Particular solutions in a notched hexagon

The vertices are A(0, 0), B(5, 0), C(5, 1), D(7, 1), E(8, 2) and F(0, 2), anticlockwise. Enclose the lowest eigenvalues of the continuum −∇² with hard walls.

Bounds are rounded outwards (lower ones down, upper ones up), and the relative error ε is rounded up.

In polar coordinates about a corner, with θ = 0 on the next side and continuous across the polygon, write [ν] = J_ν(1.69r) sin νθ. If ν is a multiple of 180°/angle, this vanishes on both adjacent sides. The sum u of the terms below solves −∇²u = 1.69²u exactly, and is fitted to be small on the walls. Every fit starts from an accurate finite-element estimate of the level.

corner | angle | terms | r, θ at (2.5, 1) | value there
A | 90° | 1.37[2] + 1.29[4] | 2.693, 21.8° | 0.6463
B | 90° | 0.17[2] − 0.35[4] | 2.693, 68.2° | 0.1474
C | 270° | 0.48[2/3] − 0.24[4/3] − 0.3[2] + 0.41[8/3] − 0.37[10/3] + 0.27[4] | 2.500, 180.0° | 0.1671
D | 135° | −0.12[4/3] − 0.24[8/3] − 0.19[4] | 4.500, 135.0° | 0
E | 45° | 0.65[4] | 5.590, 10.3° | −0.1162
F | 90° | −0.03[2] − 0.45[4] | 2.693, 68.2° | 0.1550

side | u at its midpoint, corner by corner | proved bound on its size along the side
AB | 0.0317 + 0.0338 − 0.1501 + 0.0795 = −0.0051 | 0.0092
BC | −0.098 − 0.020 + 0.243 − 0.105 = 0.020 | 0.021
CD | −0.0285 − 0.0730 + 0.1544 − 0.0500 = 0.0029 | 0.014
DE | 0.0917 − 0.1233 + 0.0045 + 0.0280 = 0.0009 | 0.0032
EF | −0.229 − 0.027 + 0.284 − 0.022 = 0.006 | 0.023
FA | −0.053 − 0.011 + 0.045 = −0.019 | 0.022

On the disc of radius 1 about (2.5, 1), the angular mean of u is 1.000 J₀(1.69r), whose square integrates to 1.000²π×1²(J₀² + J₁²), with J₀ = 0.404 and J₁ = 0.577 at the rim. So ‖u‖ ≥ 1.24. Then ε = (wall maximum)√area/‖u‖ ≤ 0.023√12.5/1.24 ≤ 0.066, and Moler–Payne puts a level between 1.69²/(1 ± ε), in [2.67, 3.06]. It is λ₁, since finite elements prove λ₂ ≥ 3.94. Longer sums, with the wavenumber refitted, give:

terms | relative error ε | lower | upper | time
24 | 0.012 | 2.814 | 2.883 | 0.4 s
32 | 0.0049 | 2.834 | 2.863 | 0.5 s
40 | 0.0018 | 2.843 | 2.854 | 0.6 s
48 | 0.0017 | 2.8432 | 2.8530 | 0.8 s

With one corner left out and all 40 terms placed at the others, ε is 0.35 without C (ν = 2/3), 0.0020 without E (ν = 4), 0.0019 without F (ν = 2), 0.0017 without A (ν = 2), 0.0015 without B (ν = 2) and 0.0015 without D (ν = 4/3).

Higher levels are enclosed in the same way, and numbered by finite-element bounds on their neighbours.

level | the one before ≤ | the next ≥ | ε, 48 terms | enclosure
2 | 2.85 | 5.78 | 0.0046 | 3.968 to 4.005
3 | 3.99 | 8.22 | 0.019 | 5.75 to 5.98
4 | 5.87 | 9.97 | 0.055 | 7.95 to 8.89